Raising a lower bound with cutting planes, one fixed square at a time: two C–H σ bonds and one unpaired electron of the radical C[CH]S with its C1–H6 bond stretched to 1.40 Å

The radical C₂H₅S (SMILES C[CH]S, with its heavy atoms numbered from the left), with its C1–H6 bond stretched from 1.09 to 1.40 Å. Bond lengths in Å: C1–H5 1.10. We keep 5 electrons in 5 localized ROHF/6-31G* orbitals of the doublet, and freeze the other 28. Filled in the mean field: 1 = σ(C1–H5), 2 = σ(C1–H6). Half filled: 3 = p(C2). Empty: 4 = σ*(C1–H6), 5 = σ*(C1–H5).

Let a_p and b_p remove an up and a down electron from orbital p, and E_pq = a_p†a_q + b_p†b_q. Then H = Σ h_pq E_pq + ½ Σ (pq|rs) (E_pq E_rs − δ_qr E_ps) is defined by these rounded integrals, with h_pq = h_qp and (pq|rs) = (qp|rs) = (rs|pq). Any others are set to zero. That can drop small repulsion integrals, apart from their mean field, which we add to h. With that and the rounding, this H is only a model of the active space. Energies are in millihartree.
h11 = −2355, h22 = −2097, h33 = −1344, h44 = −1611, h55 = −1465, h12 = −109, h13 = 32, h14 = −39, h15 = −184, h23 = −1, h24 = −224, h25 = −38, h34 = 40, h35 = −53, h45 = −38
(11|11) = 682, (11|22) = 373, (11|33) = 266, (11|44) = 400, (11|55) = 627, (22|22) = 578, (22|33) = 247, (22|44) = 559, (22|55) = 376, (33|33) = 504, (33|44) = 254, (33|55) = 266, (44|44) = 584, (44|55) = 405, (55|55) = 627
(12|12) = 16, (13|13) = 17, (14|14) = 20, (15|15) = 151, (23|23) = 5, (24|24) = 158, (25|25) = 16, (34|34) = 6, (35|35) = 13, (45|45) = 21
(11|12) = 12, (11|13) = −54, (11|15) = 9, (11|23) = −3, (11|24) = 105, (11|25) = 25, (11|34) = −7, (11|35) = 35, (11|45) = 9, (22|12) = 25, (22|13) = −9, (22|14) = 25, (22|15) = 79, (22|23) = 23, (22|24) = −6, (22|25) = 4, (22|34) = −20, (22|45) = 9, (33|12) = −7, (33|13) = 39, (33|14) = −3, (33|15) = 24, (33|23) = −20, (33|24) = 36, (33|25) = −5, (33|34) = 25, (33|35) = −36, (33|45) = −14, (44|12) = 18, (44|13) = −9, (44|14) = 19, (44|15) = 95, (44|23) = 21, (44|24) = 3, (44|34) = −21, (44|45) = 3, (55|12) = 8, (55|13) = −48, (55|24) = 110, (55|25) = 18, (55|34) = −5, (55|35) = 36, (55|45) = 3
(12|13) = −4, (12|14) = 17, (12|15) = 10, (12|24) = 6, (12|25) = 12, (12|45) = 14, (13|15) = 17, (13|23) = −3, (13|24) = −4, (13|25) = −6, (13|34) = 4, (13|35) = −11, (13|45) = −6, (14|15) = 7, (14|25) = 13, (14|45) = 17, (15|24) = 43, (15|25) = −5, (15|34) = −3, (15|35) = −24, (15|45) = −6, (23|24) = −13, (23|34) = −3, (24|25) = 5, (24|34) = 13, (24|45) = −5, (25|45) = 16, (34|35) = −4

E₀ is the lowest energy of this finite-basis H for 5 electrons with total spin 1/2. ⟨H⟩ is linear in the moments γ_pq = ⟨E_pq⟩ and Γ(pq|rs) = ⟨E_pq E_rs⟩ − δ_qr γ_ps, the spin-free one- and two-electron reduced density matrices (RDMs). As H is real, we can take the state to be real, with γ_pq = γ_qp and Γ(pq|rs) = Γ(rs|pq) = Γ(qp|sr). Minimizing ⟨H⟩ over all values of the moments that meet a chosen set of necessary conditions is a semidefinite program, and gives a lower bound (the variational 2-RDM method, or bootstrap).

Our operators are the excitations E_pq, the triplet excitations M_pq = √6 b_p†a_q, the singlet pairs S_pq = b_q a_p + b_p a_q, the triplet pairs T_pq = √6 a_q a_p, the hole pairs S† and T†, and c_p = √2 a_p and c†. The square roots only clear fractions. Averaging a state over all directions of its spin leaves γ and Γ unchanged, so we always do so, for trial states too. Then γ and Γ determine the averages of our operators' products, through ⟨a_p†a_q⟩ = γ_pq/2, ⟨a_p†b_r†b_s a_q⟩ = [2Γ(pq|rs) + Γ(ps|rq)]/6 and ⟨a_p†a_r†a_s a_q⟩ = [Γ(pq|rs) − Γ(ps|rq)]/6, and the same with a and b exchanged.

The N-representability conditions that we impose are:
- Sum rules, two for the number of electrons and one for the total spin: Σ γ_pp = 5, Σ_r Γ(pq|rr) = 4γ_pq and Σ Γ(pq|qp) = −4.
- The square O†O has ⟨O†O⟩ ≥ 0 for every real combination O of the operators in a chosen basis, so that their moment matrix ⟨A†B⟩ is positive semidefinite. It has a block for each type of operator, and the constant 1 counts as type E. Complete blocks give the P (S, T), Q (S†, T†) and G (E, M) conditions.

For a cubic operator O, the three-body terms cancel in the anticommutator {O†, O} = O†O + OO†, which we take as its square. So ⟨{O†, O}⟩ ≥ 0 is one more condition on the same moments (Erdahl). Cubic operators in the basis get blocks of their own, with entries ⟨{A†, B}⟩. The blocks Ec and Ma hold the products E_pq c_r (spin 1/2) and M_pq a_r (spin 3/2), and if complete they give the T2 condition. Sc and Ta hold S_pq c_r (spin 1/2) and T_pq a_r (spin 3/2), and give T1. Not all are independent, as S_pq c_r + S_qr c_p + S_rp c_q = 0.

This H is small enough to diagonalize, so we do that first. To make a trial state, we take the main kets of the exact lowest state, and optimize and round their amplitudes. This trial state, which we don't normalize, gives an upper bound. In its kets, pq creates the singlet pair a_p†b_q† + a_q†b_p†, pp creates a_p†b_p†, and a lone p creates a_p†.
ψ = 1000|11 22 3⟩ − 142|11 44 3⟩ − 87|22 55 3⟩ − 18|22 55 1⟩ − 17|11 33 4⟩ + 16|11 44 2⟩ + 15|13 22 5⟩ + 14|22 33 5⟩ + 13|12 45 3⟩ + 13|44 55 3⟩ − 10|15 24 3⟩ − 10|22 44 3⟩ − 7|11 34 2⟩ − 7|11 55 3⟩ − 7|12 44 3⟩ − 6|12 55 3⟩ + 6|15 22 3⟩ − 6|25 33 1⟩ − 5|11 45 3⟩ + 5|22 34 1⟩ − 5|22 45 3⟩ − 3|13 44 5⟩ + 3|14 33 2⟩ + 3|44 55 1⟩ + 2|11 35 2⟩ + 2|15 22 4⟩ + 2|25 44 3⟩ − 2|33 44 5⟩ + 2|33 55 4⟩
Its energy is U ≈ −6564.418, and its correlation energy, counted from its first ket, is 40. The orbitals hold 1.98, 1.96, 1.00, 0.04 and 0.02 electrons. By the gap we mean U minus the lower bound, and by a gain or loss a rise or fall of the lower bound. We also use E₀ to judge our progress and decide when to stop.

We start with every linear and quadratic operator in the basis. The bound is then −6567.282.

Instead of enlarging the basis, we now add cutting planes: single conditions ⟨{O†, O}⟩ ≥ 0, in which O has up to 5 terms with fixed coefficients. The most violated cut on a few operators is the lowest eigenvector of their moment matrix at the minimizer. We also try 1 − θ times that matrix plus θ times the trial state's, which favours an O that nearly annihilates ψ. The eigenvectors are scaled and rounded to integers.

If the square averages to −v at the minimizer and to s in ψ, then moving the minimizer a fraction v/(v + s) of the way to ψ satisfies the cut. So its gain has the ceiling gap × v/(v + s). At each step we search the cubic operators for small sets that give a violated cut, and shortlist up to ten by cheap estimates that use ψ. We make their cuts for θ = 0, 0.5, 0.8 and 0.95, and discard any that the minimizer satisfies. We try the rest by solving again, and keep the best. Those that we show or work through are picked afterwards: the winner, and a random sample that favours cuts from the same set. Choices are made before rounding, and ties or very near ties are broken arbitrarily. Gains, losses and computed bounds follow from the rounded gaps, so a very small gain or loss shows as zero. Moments, matrix entries, weights and other diagnostics are each rounded from unrounded values, so they can disagree in the last digits, or show as zero when small. Numbers are computed in floating point unless they are called proved. Proved bounds are rounded outwards, and the windows between them come from the printed numbers, as do percentages. By the minimizer we mean the optimal moments, taken near their analytic centre if they aren't unique.

The dual solution is a certificate: it writes ⟨H⟩ as the bound plus nonnegative terms, such as weighted squares. A term's slack is its value in ψ, so the slacks add up to the gap and show where the bound, or ψ, falls short. In a tight certificate, an operator's square can therefore have a large weight only if the operator nearly annihilates ψ. A certificate's split into squares isn't unique, so squares that we quote in different places can come from different splits.

Step 1. The gap is 2.864. We try 19 cuts, and show 7.
The minimizer has Γ(13|34) = −0.08 (−0.01 in ψ; coefficient 8 in ⟨H⟩, counting every term with this moment) and Γ(23|32) = −0.985 (−0.979 in ψ; coefficient 5 in ⟨H⟩). For A = E32c4, B = E34c2 and C = E31c2,
⟨{A†, A}⟩ = 2γ33 + Γ(22|44) + 2Γ(23|32) − Γ(33|44) = −0.0144
⟨{A†, B}⟩ = −γ33 − Γ(23|32) + Γ(24|42) − Γ(34|43) = 0.0113, ⟨{B†, B}⟩ = 2γ33 − Γ(22|33) + Γ(22|44) + 2Γ(34|43) = −0.001
⟨{A†, C}⟩ = Γ(12|24) − Γ(13|34) = 0.085, ⟨{B†, C}⟩ = 2Γ(13|34) + Γ(14|22) = −0.17, ⟨{C†, C}⟩ = 2γ33 + Γ(11|22) + 2Γ(13|31) − Γ(22|33) = 1.97
In ψ, these entries are 0.0035; −0.0006, 0.004; 0.0095, −0.02, 1.94.
θ | O | ⟨{O†, O}⟩ | in ψ | ceiling | gain
0 | 6A − 6B − C | −2.5 | 1.9 | 1.63 | 0.110
0.5 | 11A − 9B − C | −7.0 | 2.2 | 2.18 | 0.127
0.8 | 21A − 14B − C | −20 | 3.7 | 2.42 | 0.091
0.95 | A | −0.014 | 0.0035 | 2.29 | 0.015
0.5 | 11 S23c4 − 9 S34c2 − S13c2 | −7.7 | 1.9 | 2.30 | 0.151
0.8 | 2 S23c4 − S34c2 | −0.12 | 0.012 | 2.60 | 0.049
0 | 22 T13a5 + T34a5 | −6.3 | 3.2 | 1.90 | 0.077
We keep the square of 11 S23c4 − 9 S34c2 − S13c2. Since S34c2 takes an electron from the nearly empty σ*(C1–H6), and its adjoint puts an electron into the nearly full σ(C1–H6), both nearly annihilate ψ, and its square averages to only 0.0027 there.

Step 2. The gap is 2.713. We try 22 cuts, and show 7.
Slack in each block or other part of the certificate, leaving out any that rounds to zero: E 1.32, M 0.89, S 0.16, S† 0.18, T 0.03, T† 0.06, cuts 0.07.
The minimizer has Γ(13|34) = −0.07 (−0.01 in ψ; coefficient 8 in ⟨H⟩) and Γ(35|53) = −0.014 (−0.009 in ψ; coefficient 13 in ⟨H⟩). For A = E35c1, B = E31c5, C = E34c5 and D = E35c5,
⟨{A†, A}⟩ = 2γ33 − Γ(11|33) + Γ(11|55) + 2Γ(35|53) = −0.0058
⟨{A†, B}⟩ = −γ33 − Γ(13|31) + Γ(15|51) − Γ(35|53) = 0.0035, ⟨{B†, B}⟩ = 2γ33 + Γ(11|55) + 2Γ(13|31) − Γ(33|55) = 0.003
⟨{A†, C}⟩ = −Γ(13|34) + Γ(15|54) = 0.07, ⟨{B†, C}⟩ = 2Γ(13|34) + Γ(14|55) = −0.136, ⟨{C†, C}⟩ = 2γ33 − Γ(33|55) + 2Γ(34|43) + Γ(44|55) = 1.93
⟨{A†, D}⟩ = −Γ(13|35) − Γ(15|33) + Γ(15|55) = −0.05, ⟨{B†, D}⟩ = Γ(13|35) + Γ(15|55) = 0.054, ⟨{C†, D}⟩ = Γ(34|53) + Γ(45|55) = −0.01, ⟨{D†, D}⟩ = γ33 − Γ(33|55) + Γ(55|55) = 1.00
In ψ, these entries are 0.0042; −0.00133, 0.0045; 0.005, −0.01, 1.94; −0.023, 0.026, 0.00, 1.00.
θ | O | ⟨{O†, O}⟩ | in ψ | ceiling | gain
0 | 9A − 8B − C + D | −3.0 | 2.7 | 1.43 | 0.108
0.5 | 15A − 11B − C + D | −6.9 | 3.2 | 1.85 | 0.120
0.8 | 33A − 16B − C + D | −20 | 7.1 | 2.00 | 0.075
0.5 | 16 E35c1 − 10 E31c5 − E34c5 | −5.3 | 3.5 | 1.63 | 0.063
0 | 10 E35c1 − 5 E31c5 + E35c5 | −1.4 | 0.95 | 1.62 | 0.055
0.95 | 40 S34c2 + S13c2 | −20 | 4.7 | 2.20 | 0.007
0.95 | T23a4 | −0.0040 | 0.0019 | 1.84 | 0.047
We keep the square of 15 E35c1 − 11 E31c5 − E34c5 + E35c5. Since E31c5 takes an electron from the nearly empty σ*(C1–H5), and its adjoint puts an electron into the nearly full σ(C1–H5), both nearly annihilate ψ, and its square averages to only 0.0045 there.

Step 3. The gap is 2.593. We try 11 cuts, and show 7.
Terms with most slack, taking at most one from each block: the square of E12 − 0.92 E45 − 0.7 E21 − 0.69 + … with weight 26 has 0.6; the square of M55 + 0.95 M11 − 0.46 M44 − 0.27 M15 + … with weight 24 has 0.29.
The minimizer has Γ(45|54) = −0.0023 (0.0007 in ψ; coefficient 21 in ⟨H⟩) and γ44 = 0.0444 (0.0425 in ψ). For A = S45c2, B = S25c4 and C = S44c1,
⟨{A†, A}⟩ = 4 − 2γ22 − 2γ44 − 2γ55 + Γ(22|44) + Γ(22|55) + 2Γ(44|55) + 2Γ(45|54) = 0.0033
⟨{A†, B}⟩ = −2 + γ22 + γ44 + γ55 − Γ(22|55) + Γ(24|42) − Γ(25|52) − Γ(44|55) − Γ(45|54) = 0.0014, ⟨{B†, B}⟩ = 4 − 2γ22 − 2γ44 − 2γ55 + Γ(22|44) + 2Γ(22|55) + 2Γ(25|52) + Γ(44|55) = −0.002
⟨{A†, C}⟩ = 2Γ(12|45) = −0.042, ⟨{B†, C}⟩ = −2Γ(12|45) − 2Γ(15|42) = 0.009, ⟨{C†, C}⟩ = 8 − 4γ11 − 8γ44 + 4Γ(11|44) + 4Γ(44|44) = 0.22
In ψ, these entries are 0.00618; −0.00111, 0.00113; −0.03196, 0.0034, 0.222.
θ | O | ⟨{O†, O}⟩ | in ψ | ceiling | gain
0 | 4A − 3B + C | −0.17 | 0.082 | 1.75 | 0.102
0.5 | 5A − 3B + C | −0.23 | 0.080 | 1.92 | 0.114
0.8 | 6A − 3B + C | −0.29 | 0.091 | 1.97 | 0.110
0.95 | 2 E43c4 + E44c3 | −0.090 | 0.014 | 2.24 | 0.037
0.95 | 2 S34c2 + S24c3 | −0.0042 | 0.0050 | 1.18 | 0.011
0.5 | 6 S45c2 + S44c1 | −0.17 | 0.061 | 1.91 | 0.107
0.5 | T13a5 | −0.0016 | 0.0020 | 1.15 | 0.029
We keep the square of 5 S45c2 − 3 S25c4 + S44c1.

Step 4. The gap is 2.479. We try 23 cuts, and show 7.
The minimizer has Γ(34|43) = −0.035 (−0.021 in ψ; coefficient 6 in ⟨H⟩) and Γ(13|34) = −0.04 (−0.01 in ψ; coefficient 8 in ⟨H⟩). For A = E34c2 and B = E31c2,
⟨{A†, A}⟩ = 2γ33 − Γ(22|33) + Γ(22|44) + 2Γ(34|43) = −0.0204
⟨{A†, B}⟩ = 2Γ(13|34) + Γ(14|22) = −0.085, ⟨{B†, B}⟩ = 2γ33 + Γ(11|22) + 2Γ(13|31) − Γ(22|33) = 1.94
In ψ, these entries are 0.0039; −0.0196, 1.94.
θ | O | ⟨{O†, O}⟩ | in ψ | ceiling | gain
0 | 15A + B | −5.2 | 2.2 | 1.74 | 0.031
0.5 | 22A + B | −12 | 3.0 | 1.98 | 0.034
0.8 | 32A + B | −24 | 4.7 | 2.07 | 0.034
0.95 | A | −0.020 | 0.0039 | 2.07 | 0.028
0 | 3 S11c5 − 3 S12c4 + 3 S14c2 − S22c5 | −0.24 | 0.056 | 2.01 | 0.289
0.95 | 6 S11c5 − 4 S12c4 − S22c5 | −0.25 | 0.053 | 2.05 | 0.089
0.5 | 5 S14c5 − 5 S45c1 − S34c1 − S55c2 | −0.40 | 0.13 | 1.87 | 0.083
We keep the square of 3 S11c5 − 3 S12c4 + 3 S14c2 − S22c5.

Step 5. The gap is 2.190. We try 17 cuts, and show 7.
The minimizer has Γ(11|34) = −0.016 (−0.005 in ψ; coefficient −14 in ⟨H⟩) and γ44 = 0.0451 (0.0425 in ψ). For A = T14a5, B = T13a5 and C = T34a5,
⟨{A†, A}⟩ = 6 − 3γ11 − 3γ44 − 3γ55 + Γ(11|44) + Γ(11|55) − Γ(14|41) − Γ(15|51) + Γ(44|55) − Γ(45|54) = −0.0046
⟨{A†, B}⟩ = −3γ34 + Γ(11|34) − Γ(13|41) + Γ(34|55) − Γ(35|54) = −0.0024, ⟨{B†, B}⟩ = 6 − 3γ11 − 3γ33 − 3γ55 + Γ(11|33) + Γ(11|55) − Γ(13|31) − Γ(15|51) + Γ(33|55) − Γ(35|53) = −0.001
⟨{A†, C}⟩ = −3γ13 + Γ(13|44) + Γ(13|55) − Γ(14|43) − Γ(15|53) = −0.041, ⟨{B†, C}⟩ = 3γ14 + Γ(13|34) − Γ(14|33) − Γ(14|55) + Γ(15|54) = −0.043, ⟨{C†, C}⟩ = 6 − 3γ33 − 3γ44 − 3γ55 + Γ(33|44) + Γ(33|55) − Γ(34|43) − Γ(35|53) + Γ(44|55) − Γ(45|54) = 2.92
In ψ, these entries are 0.00145; 0.00002, 0.002; 0.00, −0.014, 2.91.
θ | O | ⟨{O†, O}⟩ | in ψ | ceiling | gain
0 | 28A + 16B + C | −6.8 | 4.1 | 1.37 | 0.048
0.5 | 40A + 21B | −12 | 3.2 | 1.73 | 0.041
0.8 | 2A + B | −0.029 | 0.0079 | 1.72 | 0.042
0.95 | A | −0.0046 | 0.0015 | 1.65 | 0.035
0.95 | 10 M21a5 + M12a5 | −0.67 | 0.19 | 1.71 | 0.047
0.8 | M21a5 − M54a5 | −0.0095 | 0.0037 | 1.58 | 0.069
0.95 | 5 S15c4 + 4 S45c1 | −0.10 | 0.021 | 1.81 | 0.043
We keep the square of M21a5 − M54a5.

Step 6. The gap is 2.121. We try 22 cuts, and show 6.
The minimizer has Γ(11|23) = −0.023 (−0.005 in ψ; coefficient −6 in ⟨H⟩) and Γ(12|31) = 0.013 (0.003 in ψ; coefficient −8 in ⟨H⟩). For A = T13a5, B = T12a5 and C = T24a5,
⟨{A†, A}⟩ = 6 − 3γ11 − 3γ33 − 3γ55 + Γ(11|33) + Γ(11|55) − Γ(13|31) − Γ(15|51) + Γ(33|55) − Γ(35|53) = −0.0009
⟨{A†, B}⟩ = −3γ23 + Γ(11|23) − Γ(12|31) + Γ(23|55) − Γ(25|53) = −0.0034, ⟨{B†, B}⟩ = 6 − 3γ11 − 3γ22 − 3γ55 + Γ(11|22) + Γ(11|55) − Γ(12|21) − Γ(15|51) + Γ(22|55) − Γ(25|52) = 0.003
⟨{A†, C}⟩ = Γ(12|34) − Γ(14|32) = 0.0033, ⟨{B†, C}⟩ = 3γ14 + Γ(12|24) − Γ(14|22) − Γ(14|55) + Γ(15|54) = 0.0024, ⟨{C†, C}⟩ = 6 − 3γ22 − 3γ44 − 3γ55 + Γ(22|44) + Γ(22|55) − Γ(24|42) − Γ(25|52) + Γ(44|55) − Γ(45|54) = 0.002
In ψ, these entries are 0.0020; −0.0006, 0.0017; −0.0004, 0, 0.001.
θ | O | ⟨{O†, O}⟩ | in ψ | ceiling | gain
0 | 2A + B − C | −0.030 | 0.010 | 1.59 | 0.029
0.5 | B + A − C | −0.014 | 0.0043 | 1.62 | 0.026
0.95 | 3 M44a5 − M31a5 − M53a5 | −0.057 | 0.030 | 1.39 | 0.020
0.5 | M44a5 − M53a5 | −0.015 | 0.0087 | 1.34 | 0.019
0.95 | 2 S34c2 + S24c3 | −0.00029 | 0.0050 | 0.116 | 0.000
0.5 | 2 S34c2 + S45c2 | −0.078 | 0.017 | 1.74 | 0.020
We keep the square of 2 T13a5 + T12a5 − T24a5.

Step 7. The gap is 2.092. We try 23 cuts, and show 7.
The minimizer has γ34 = −0.009 (−0.003 in ψ; coefficient 80 in ⟨H⟩) and Γ(13|41) = 0.008 (0.003 in ψ; coefficient 0 in ⟨H⟩). For A = S13c5, B = S45c1 and C = S55c2,
⟨{A†, A}⟩ = 4 − 2γ11 − 2γ33 − 2γ55 + 2Γ(11|33) + Γ(11|55) + 2Γ(13|31) + Γ(33|55) = −0.0018
⟨{A†, B}⟩ = γ34 − Γ(11|34) − Γ(13|41) − Γ(34|55) − Γ(35|54) = −0.0041, ⟨{B†, B}⟩ = 4 − 2γ11 − 2γ44 − 2γ55 + Γ(11|44) + Γ(11|55) + 2Γ(44|55) + 2Γ(45|54) = 0.0047
⟨{A†, C}⟩ = −2Γ(12|35) − 2Γ(15|32) = −0.008, ⟨{B†, C}⟩ = 2Γ(12|45) = −0.037, ⟨{C†, C}⟩ = 8 − 4γ22 − 8γ55 + 4Γ(22|55) + 4Γ(55|55) = 0.22
In ψ, these entries are 0.0034; 0.0001, 0.0063; −0.002, −0.032, 0.222.
θ | O | ⟨{O†, O}⟩ | in ψ | ceiling | gain
0 | 4A + 4B + C | −0.22 | 0.11 | 1.39 | 0.028
0.5 | 5A + 5B + C | −0.36 | 0.13 | 1.54 | 0.030
0.8 | 6B + 4A + C | −0.34 | 0.11 | 1.58 | 0.037
0.95 | 6B + 2A + C | −0.19 | 0.073 | 1.51 | 0.042
0 | M44a5 − M53a5 | −0.017 | 0.0087 | 1.38 | 0.030
0.5 | 5 S45c1 + 3 S13c5 − 2 S35c1 + S55c2 | −0.35 | 0.10 | 1.63 | 0.039
0.5 | 2 S34c2 + S45c2 | −0.059 | 0.017 | 1.62 | 0.011
We keep the square of 6 S45c1 + 2 S13c5 + S55c2.

Step 8. The gap is 2.050. We try 22 cuts, and show 6.
The minimizer has Γ(34|45) = −0.004 (0.000 in ψ; coefficient 0 in ⟨H⟩) and Γ(33|55) = 0.0209 (0.0178 in ψ). For A = M31a5, B = M41a4 and C = M42a5,
⟨{A†, A}⟩ = 3γ33 − 2Γ(11|33) + Γ(11|55) − Γ(13|31) − Γ(15|51) − 2Γ(33|55) − Γ(35|53) = 0.002
⟨{A†, B}⟩ = −2Γ(34|45) − Γ(35|44) = 0.010, ⟨{B†, B}⟩ = 3γ44 − Γ(11|44) − 2Γ(14|41) − 3Γ(44|44) = 0.010
⟨{A†, C}⟩ = −2Γ(12|43) − Γ(13|42) = 0.003, ⟨{B†, C}⟩ = Γ(12|45) − Γ(15|42) = −0.035, ⟨{C†, C}⟩ = 3γ44 − 2Γ(22|44) + Γ(22|55) − Γ(24|42) − Γ(25|52) − 2Γ(44|55) − Γ(45|54) = 0.16
In ψ, these entries are 0.0036; 0.00008, 0.00775; 0.002, −0.0303, 0.167.
θ | O | ⟨{O†, O}⟩ | in ψ | ceiling | gain
0 | 4A − 4B − C | −0.27 | 0.088 | 1.55 | 0.041
0.8 | 5B − 4A + C | −0.33 | 0.10 | 1.57 | 0.039
0.95 | 5B − 3A + C | −0.24 | 0.076 | 1.56 | 0.035
0.5 | M44a5 − M53a5 | −0.014 | 0.0087 | 1.26 | 0.024
0 | 5 S25c4 − 2 S24c5 − S13c4 | −0.10 | 0.080 | 1.14 | 0.024
0.95 | 13 S25c4 − S13c4 | −0.41 | 0.19 | 1.40 | 0.031
We keep the square of 4 M31a5 − 4 M41a4 − M42a5.

Step 9. The gap is 2.009. We try 16 cuts, and show 6.
Slack by part: E 0.68, M 0.50, S 0.10, S† 0.09, T 0.06, T† 0.08, cuts 0.50.
The minimizer has Γ(44|55) = 0.007 (0.002 in ψ) and Γ(55|55) = 0.0173 (0.0159 in ψ). For A = M54a5, B = M44a5 and C = M22a4,
⟨{A†, A}⟩ = 3γ55 − Γ(44|55) − 2Γ(45|54) − 3Γ(55|55) = 0.0003
⟨{A†, B}⟩ = 3γ45 − 3Γ(44|45) − 3Γ(45|55) = −0.0047, ⟨{B†, B}⟩ = 3γ44 − 3Γ(44|44) − Γ(44|55) − 2Γ(45|54) = 0.003
⟨{A†, C}⟩ = Γ(22|55) + 2Γ(25|52) = −0.0035, ⟨{B†, C}⟩ = Γ(22|45) + 2Γ(24|52) = 0.0007, ⟨{C†, C}⟩ = 3γ22 − 3Γ(22|22) − Γ(22|44) − 2Γ(24|42) = 0.005
In ψ, these entries are 0.0031; −0.00035, 0.0025; −0.0013, 0.000, 0.004.
θ | O | ⟨{O†, O}⟩ | in ψ | ceiling | gain
0 | 3A + 2B + C | −0.055 | 0.030 | 1.30 | 0.029
0.5 | 2A + C + B | −0.022 | 0.012 | 1.30 | 0.033
0.95 | 2 M12a4 + 2 M44a5 + 2 M54a5 + M22a4 | −0.054 | 0.018 | 1.51 | 0.049
0.5 | 2 M54a5 + M22a4 − M32a4 + M44a5 | −0.034 | 0.015 | 1.39 | 0.023
0.95 | 10 M41a4 + 10 M41a5 + 2 M42a5 + M51a4 | −1.0 | 0.32 | 1.52 | 0.026
0.8 | S34c2 | −0.011 | 0.0027 | 1.61 | 0.005
We keep the square of 2 M12a4 + 2 M44a5 + 2 M54a5 + M22a4.

Step 10. The gap is 1.960. We try 25 cuts, and show 6.
The minimizer has γ55 = 0.0192 (0.0182 in ψ). For A = T13a5 and B = T13a4,
⟨{A†, A}⟩ = 6 − 3γ11 − 3γ33 − 3γ55 + Γ(11|33) + Γ(11|55) − Γ(13|31) − Γ(15|51) + Γ(33|55) − Γ(35|53) = −0.00068
⟨{A†, B}⟩ = −3γ45 + Γ(11|45) − Γ(14|51) + Γ(33|45) − Γ(34|53) = 0.0097, ⟨{B†, B}⟩ = 6 − 3γ11 − 3γ33 − 3γ44 + Γ(11|33) + Γ(11|44) − Γ(13|31) − Γ(14|41) + Γ(33|44) − Γ(34|43) = 0.09
In ψ, these entries are 0.00200; 0.0009, 0.09.
θ | O | ⟨{O†, O}⟩ | in ψ | ceiling | gain
0 | 8A − B | −0.11 | 0.20 | 0.70 | 0.012
0.5 | 11A − B | −0.21 | 0.31 | 0.79 | 0.014
0.8 | A | −0.00068 | 0.0020 | 0.50 | 0.002
0.8 | 7 E34c2 + E35c2 | −0.59 | 0.24 | 1.39 | 0.006
0.8 | 35 M11a5 + M31a3 | −2.5 | 5.9 | 0.58 | 0.011
0.95 | 3 S25c1 + S33c2 − S35c1 | −0.014 | 0.014 | 0.98 | 0.001
We keep the square of 11 T13a5 − T13a4.

Step 11. The gap is 1.946. We try 19 cuts, and show 7.
The minimizer has Γ(34|43) = −0.026 (−0.021 in ψ; coefficient 6 in ⟨H⟩) and Γ(13|34) = −0.033 (−0.005 in ψ; coefficient 8 in ⟨H⟩). For A = S34c2 and B = S13c2,
⟨{A†, A}⟩ = 4 − 2γ22 − 2γ33 − 2γ44 + Γ(22|33) + Γ(22|44) + 2Γ(33|44) + 2Γ(34|43) = −0.0056
⟨{A†, B}⟩ = −2γ14 + 2Γ(13|34) + Γ(14|22) + 2Γ(14|33) = −0.0798, ⟨{B†, B}⟩ = 4 − 2γ11 − 2γ22 − 2γ33 + Γ(11|22) + 2Γ(11|33) + 2Γ(13|31) + Γ(22|33) = 1.94
In ψ, these entries are 0.002704; −0.0196, 1.942.
θ | O | ⟨{O†, O}⟩ | in ψ | ceiling | gain
0 | 18A + B | −2.7 | 2.1 | 1.09 | 0.002
0.5 | 26A + B | −6.0 | 2.8 | 1.33 | 0.003
0.8 | 38A + B | −12 | 4.4 | 1.42 | 0.003
0.95 | A | −0.0056 | 0.0027 | 1.31 | 0.001
0 | 4 S24c5 + 4 S55c1 + 3 S11c5 − 2 S13c5 − S44c1 | −0.17 | 0.13 | 1.10 | 0.024
0 | 3 S24c3 − 3 S33c2 + 2 S15c3 + 2 S23c4 − 2 S35c1 | −0.17 | 0.093 | 1.26 | 0.010
0 | 26 T14a5 − 20 T23a4 − 14 T12a5 + T34a5 | −4.0 | 4.7 | 0.89 | 0.013
We keep the square of 4 S24c5 + 4 S55c1 + 3 S11c5 − 2 S13c5 − S44c1.

Steps 12 to 18, showing only what we keep:
step | gap | θ | O | ⟨{O†, O}⟩ | in ψ | ceiling | gain
12 | 1.922 | 0.5 | 34 T12a5 − 33 T14a5 + 32 T23a4 − T34a5 | −9.5 | 7.6 | 1.07 | 0.015
13 | 1.907 | 0.5 | 8 T12a5 − 5 T24a5 + 4 T12a4 + T13a4 + T23a5 | −0.30 | 0.076 | 1.52 | 0.023
14 | 1.884 | 0.8 | 34 S34c2 + S13c2 | −23 | 3.7 | 1.62 | 0.012
15 | 1.872 | 0 | S14c2 − S23c4 + S33c2 + S34c2 | −0.028 | 0.0087 | 1.43 | 0.014
16 | 1.858 | 0 | S14c5 − S25c1 − S25c4 | −0.0068 | 0.0032 | 1.26 | 0.025
17 | 1.833 | 0.8 | 5 M11a4 − 2 M11a3 + M12a5 | −0.15 | 0.11 | 1.06 | 0.016
18 | 1.817 | 0.8 | 2 S34c2 + 2 S35c1 + S33c2 | −0.040 | 0.023 | 1.15 | 0.011

With 18 cuts, the bound is −6566.224 and the gap is 1.806. We stop here, because our limited search finds no candidate that gains much, though a wider one might. These are the cuts' weights in the final certificate, and what each is now worth:
step | gain when added | weight now | loss if removed now
1 | 0.151 | 0.052 | 0.083
2 | 0.120 | 0.033 | 0.161
3 | 0.114 | 0.39 | 0.036
4 | 0.289 | 1.8 | 0.369
5 | 0.069 | 9.3 | 0.027
6 | 0.029 | 2.0 | 0.062
7 | 0.042 | 0.66 | 0.114
8 | 0.041 | 0.19 | 0.052
9 | 0.049 | 1.0 | 0.017
10 | 0.014 | 0 | 0.000
11 | 0.024 | 0.32 | 0.032
12 | 0.015 | 0.0038 | 0.030
13 | 0.023 | 0.18 | 0.043
14 | 0.012 | 0.00046 | 0.001
15 | 0.014 | 0.68 | 0.009
16 | 0.025 | 9.0 | 0.039
17 | 0.016 | 0.17 | 0.012
18 | 0.011 | 0.47 | 0.011
Putting the cuts' terms into the basis instead (43 more operators), so that the solver can choose the coefficients, leaves a gap of 1.436.

For comparison, we can always take the most violated cut that we find, with θ = 0. To offset the factors √6, we divide the violations in blocks Ma and Ta by 1.5 before comparing them. That gives these cuts and gaps: 6 S23c4 − 6 S34c2 − S13c2 → 2.732; 9 E35c1 − 8 E31c5 − E34c5 + E35c5 → 2.680; 2 S23c4 − S24c3 → 2.678; 3 E32c4 − 3 E34c2 − 2 E14c2 + E31c4 − E35c2 → 2.649; 5 E21c5 − 4 E25c1 − 2 E31c5 + 2 E45c5 − E12c5 → 2.570; 3 S23c4 − 3 S45c2 + 2 S24c5 − 2 S34c2 − S44c1 → 2.519; 15 S34c2 + S13c2 → 2.492; 6 S11c5 + 2 S23c5 − S22c5 → 2.477; 5 E45c1 − 4 E41c5 + 2 E21c1 − E54c1 → 2.383; 2 S33c2 + S34c2 + S35c1 → 2.348. After as many cuts, the search above had 1.946.

Completing every cubic block would leave a gap of 0.207.

The sum-of-squares certificate for the conditions that we chose, rounded to rational numbers and verified in exact arithmetic, proves E₀ ≥ −6566.224.

With the trial state, we have proved −6566.224 ≤ E₀ ≤ −6564.418, a window of 1.806, or 4.5% of ψ's correlation energy. Our earlier diagonalization gave E₀ ≈ −6564.480, so the lower bound is off by 1.744 and the upper by 0.062.